The third electron miniband of a GaAs/AlGaAs superlattice with four layers in 15.3 nm

At zero in-plane momentum, an electron's envelope u(z) has H = −(d/dz) p (d/dz) + V, with p = (38.1/m) meV nm² for a relative mass m. These model layers repeat without end:

layer | material | d (nm) | V (meV) | m
1 | Al0.4Ga0.6As | 2.5 | 330 | 0.1
2 | GaAs | 6 | 0 | 0.067
3 | Al0.4Ga0.6As | 0.8 | 330 | 0.1
4 | GaAs | 6 | 0 | 0.067

Enclose miniband 3 for all Bloch vectors, in meV.

All bounds are rounded outwards (lower ones down, upper ones up). Widths, gaps and percentages come from the printed bounds.

A free (Neumann) cut lets u jump, so it can only lower the levels. A hard (Dirichlet) one forces u = 0, and can only raise them. Neither leaves any dependence on the Bloch vector. Cutting all four interfaces leaves boxes with levels V + p(jπ/d)², from j = 0 if free and j = 1 if hard. Here p ≈ 381.0, 568.7, 381.0, 568.7 and pπ²/d² ≈ 601.7, 155.9, 5875, 155.9. Rounded outwards, the free levels start 0, 0, 155, 155 and the hard ones 156, 156, 624, 624.

Cutting through the middles of layers 1 and 3 leaves two wells.

between layers | lowest free levels ≥ | lowest hard levels ≤
1 and 3 | 42.9, 209.2, 504.6 | 90.8, 367.9, 836.0
3 and 1 | 42.9, 209.2, 504.6 | 90.8, 367.9, 836.0

Sorted, these put miniband 3 in [209.2, 367.9] and miniband 4 above 209.2, which doesn't separate them.

Each level is certified by a count. A layer's solution with end values u and w gives ⟨H − E⟩ = a(u² + w²) − 2buw, where q = √(|E − V|/p), a = pq cot qd and b = pq/sin qd (hyperbolic if E < V). Adding these forms gives an exact Schur complement, a cyclic matrix in which neighbouring interfaces couple by −b (the last by +b if u is antiperiodic). So the levels below E number Σ ⌊qd/π⌋, over layers with E > V, plus that matrix's negative pivots (Wittrick–Williams).

By Floquet theory the bottom of miniband 3 is the third periodic level. At E = 209.2, with p and q unrounded in the later columns:

layer | E − V | q | qd | a | b
1 | −120.8 | 0.5631 | 1.408 | 241.8632 | 111.6825
2 | 209.2 | 0.6065 | 3.639 | 634.9462 | −722.5785
3 | −120.8 | 0.5631 | 0.450 | 508.0358 | 460.5166
4 | 209.2 | 0.6065 | 3.639 | 634.9462 | −722.5785

From the interface before layer 1, the diagonal is 876.8094, 876.8094, 1142.9820, 1142.9820 and the corner entry 722.5785. These rounded entries have pivots 877, 863, 538, 0.14, of the same signs as the exact ones, so the count is 2 + 0 = 2 and the bottom is above 209.2.

The top of miniband 3 is the third antiperiodic level. At E = 247.9:

layer | E − V | q | qd | a | b
1 | −82.1 | 0.4642 | 1.161 | 215.368 | 122.896
2 | 247.9 | 0.6603 | 3.962 | 350.370 | −513.546
3 | −82.1 | 0.4642 | 0.371 | 497.945 | 465.477
4 | 247.9 | 0.6603 | 3.962 | 350.370 | −513.546

From the interface before layer 1, the diagonal is 565.738, 565.738, 848.315, 848.315 and the corner entry −513.546. These rounded entries have pivots 566, 539, 359, −0.27, of the same signs as the exact ones, so the count is 2 + 1 = 3 and the top is below 247.9.

Bisecting on the same count gives the levels for each choice of cut:

cut at | bottom ≥ | top ≤ | excess over the last row's width | time
every interface | 155 | 624 | 1113% | –
every barrier | 209.2 | 367.9 | 311% | 0.3 s
middle of layer 1 only | 209.21 | 247.87 | none to these digits | 49 ms on average
middle of layer 2 only | 94 | 267 | 347% | –
middle of layer 3 only | 209.2 | 303.2 | 143% | –
middle of layer 4 only | 94 | 267 | 347% | –
no cut | 209.21 | 247.87 | – | 49 ms

With no cut, the bottom is also at most 209.22 and the top at least 247.86, so the width lies in [38.64, 38.66]. Miniband 2 ends in [90.73, 90.74], so the gap below lies in [118.47, 118.49]. Miniband 4 starts in [303.12, 303.13], so the gap above lies in [55.25, 55.27].